Bounds along a uniform stretch of CBe⁸⁺

Two electrons move in the continuum around fixed nuclei: C and Be are a distance R apart. In atomic units Ĥ = h₁ + h₂ + 1/r₁₂ + 24/R, with h = −∇²/2 − 6/r_C − 4/r_Be, and the last term of Ĥ is the Coulomb energy among the centres. The point group is C∞v, of whose rotations about the z axis only multiples of 45° are used to sort the states. Enclose the lowest singlet and triplet at R = 0.4, 0.6 and 1.25, and the two-electron levels between those sizes.

Bounds are rounded outwards (lower ones down, upper ones up), with a²L rounded down and the tangents' coefficients up. Gaps come from the printed numbers.

Certified lower bounds on the lowest few levels of h are:

R | 1σ | 2σ | 3σ | 1π
0.4 | −28.875 | −16.134 | −9.217 | −10.791
0.6 | −25.026 | −16.206 | −8.287 | −9.784
1.25 | −21.220 | −12.926 | −7.875 | −7.619

The electrons' repulsion is positive, so filling those levels gives a lower bound, called bare. Bazley's bound restores part of the repulsion, by the Cauchy–Schwarz inequality 1/r₁₂ ≥ (Q r₁₂ Q)⁻¹ on a set Q of orbital pairs. Correlated Gaussians give the upper bound. If that lies below Bazley's bound ρ on the next level of the same symmetry (or a later one, if several are treated together), their residual, weighted by the inverse kinetic energy, gives a third lower bound (Temple and Lehmann). The lowest singlet has no node and so is totally symmetric, while for other spins the lower bounds are taken over every symmetry and Gaussians are tried in the likeliest. The leading configurations' weights are uncertified. These first tables omit the Coulomb energy among the centres, and give in brackets the gap to the upper bound as a share of the trial function's mean electron repulsion W.

R | lowest singlet found | W | bare | Bazley | ρ | best enclosure
0.4 | ¹Σ⁺ (1σ)² over 99% | 3.419 | −57.750 | −54.482 (8.3%) | −42.25 | [−54.1982428, −54.1982146] (0.00082%)
0.6 | ¹Σ⁺ (1σ)² 98% | 3.208 | −50.052 | −46.958 (9.2%) | −39.07 | [−46.6626456, −46.6626133] (0.0010%)
1.25 | ¹Σ⁺ (1σ)² 99% | 3.424 | −42.440 | −39.223 (11%) | −33.29 | [−38.8433312, −38.8432801] (0.0015%)

R | lowest triplet found | W | bare | Bazley | ρ | best enclosure
0.4 | ³Σ⁺ 1σ 2σ over 99% | 1.947 | −45.009 | −43.073 (2.2%) | −36.77 | [−43.029663, −43.029490] (0.0089%)
0.6 | ³Σ⁺ 1σ 2σ over 99% | 1.596 | −41.232 | −39.640 (1.7%) | −32.08 | [−39.612642, −39.612537] (0.0066%)
1.25 | ³Σ⁺ 1σ 2σ over 99% | 0.844 | −34.146 | −33.302 (2.7%) | −27.844 | [−33.2789516, −33.2788842] (0.0080%)

R | triplet − singlet with Bazley's bounds | with the best
0.4 | [11.1252146, 11.452510] | [11.1685516, 11.1687528]
0.6 | [7.0226133, 7.345463] | [7.0499713, 7.0501086]
1.25 | [5.5412801, 5.9441158] | [5.5643285, 5.5644470]

Scaling lengths by R turns R²Ĥ into a kinetic energy plus R times a fixed potential, so for the total energy R²E is concave. At each size a, adding the centres' unrounded energy gives totals L ≤ E ≤ U. Chords of a²L bound R²E from below, and the trial function, of kinetic energy T, gives the tangent a²T + a(U − T)R from above. U is raised by 0.0001, which covers the rounding of T for R ≥ a/2.

a | singlet [L, U] | T | a²L | tangent | halfway to the next size
0.4 | [5.8017, 5.8019] | 33.4377 | 0.9282 | 5.3501 − 11.0543R | E(0.5) ∈ [−3.0, −0.7]
0.6 | [−6.6627, −6.6625] | 30.7553 | −2.3986 | 11.0720 − 22.4506R | E(0.925) ∈ [−19.4, −11.3]
1.25 | [−19.6434, −19.6431] | 32.2648 | −30.6929 | 50.4138 − 64.8848R | —

a | triplet [L, U] | T | a²L | tangent | halfway to the next size
0.4 | [16.9703, 16.9707] | 35.0373 | 2.7152 | 5.6060 − 7.2266R | E(0.5) ∈ [5.7, 7.9]
0.6 | [0.3873, 0.3876] | 30.7114 | 0.1394 | 11.0562 − 18.1942R | E(0.925) ∈ [−12.8, −6.7]
1.25 | [−14.0790, −14.0787] | 25.9870 | −21.9985 | 40.6047 − 50.0821R | —